Two electrons in an elliptic quantum dot in a magnetic field

Two electrons in a trap with frequencies 1 and 2.5, and a magnetic field of cyclotron frequency 0.5, have the relative Hamiltonian H = p² + ¼[1.0625x² + 6.3125y²] − 0.25L + λ/r on ℝ², in oscillator units, with λ = 2 and L the angular momentum. E₁ ≤ E₂ ≤ … are its singlet levels that are even under inversion.

Bounds, including ρ, are rounded outwards (lower ones down, upper ones up), and the starting bound on E₅ is lowered by a further 0.001. Gaps come from the printed numbers.

At λ = 0 the modes have frequencies ½[√(3.5² + 0.5²) ∓ √(1.5² + 0.5²)], so the levels 0.9772(i + ½) + 2.5583(j + ½), with i + j even, begin with 1.7678 at (0, 0), 3.7222 at (2, 0), 5.3033 at (1, 1), 5.6766 at (4, 0) and 6.8844 at (0, 2). The tangent 2/r ≥ 3/1.69 − r²/1.69³ takes 0.8287 off each squared trap frequency, leaving modes 0.4044 and 2.3831. So E₁ ≥ 3.168 from 1.7751 + 0.5 × 0.4044 + 0.5 × 2.3831 and E₂ ≥ 3.977 from 1.7751 + 2.5 × 0.4044 + 0.5 × 2.3831.

Trial functions are rᵏ exp(ilθ) exp(−0.4r²), with θ the angle from the x axis and |l| ≤ k ≤ D, where the two lowest powers of l = 0 enter only as 1 + λr to keep ⟨H²⟩ finite. H sends rᵏ to (l² − k²)rᵏ⁻² + λrᵏ⁻¹ + (1.6k + 1.6 − 0.25l)rᵏ + (0.938125 − 1.3125 cos²θ)rᵏ⁺², and between l = −2, 0 and 2, cos²θ has diagonal 1/2, 1/2, 1/2 and couplings 1/4 and 1/4.

Levels rise with λ, and if Eₙ₊₁ ≥ ρ, a state with mean η < ρ and variance σ² proves Eₙ ≥ η − σ²/(ρ − η). So start from E₅ ≥ 6.883, and raise λ while the Ritz value of E₄ (D = 28) stays under that.
λ | Ritz values just below η | η − σ²/(ρ − η) | from here on
1.9 | 3.76, 5.20, 6.38 | 6.8086 − (3.1×10⁻⁹)/(6.883 − 6.8086) | E₄ ≥ 6.808

At λ = 2, take ρ = 6.808. On the lowest three Ritz vectors, each negative eigenvalue μ of H − ρ against (H − ρ)² gives one of Lehmann's lower bounds ρ + 1/μ, from E₃ down. E₁'s gap is relative to its Coulomb shift 2.06.
D | functions | E₃ | E₂ | E₁ | σ² for E₁ | gap | time
4 | 12 | [4.90, 6.58] | [3.79, 5.50] | [3.39, 3.86] | 0.13 | 23% | 10 ms
6 | 24 | [5.91, 6.46] | [5.13, 5.33] | [3.8252, 3.8341] | 0.023 | 0.43% | 10 ms
8 | 40 | [6.33, 6.44] | [5.239, 5.283] | [3.8304, 3.8317] | 0.0033 | 0.063% | 20 ms
12 | 84 | [6.4279, 6.4308] | [5.2739, 5.2752] | [3.831321, 3.831337] | 4.5×10⁻⁵ | 0.00078% | 40 ms
16 | 144 | [6.430590, 6.430646] | [5.275009, 5.275029] | [3.83133336, 3.83133353] | 4.7×10⁻⁷ | 8.3×10⁻⁶% | 80 ms
24 | 312 | [6.430644464, 6.430644478] | [5.275027378, 5.275027381] | [3.831333503, 3.831333504] | 3.2×10⁻¹¹ | 4.9×10⁻⁸% | 0.21 s
For E₁ alone, ρ = 3.977 would have served too. E₁'s trial state has weights 0.0003, 0.0052, 0.0786, 0.7152, 0.1758, 0.0224, 0.0023, 0.0002 in l = −6, −4, −2, 0, 2, 4, 6, 8, and under 0.0001 in each other l.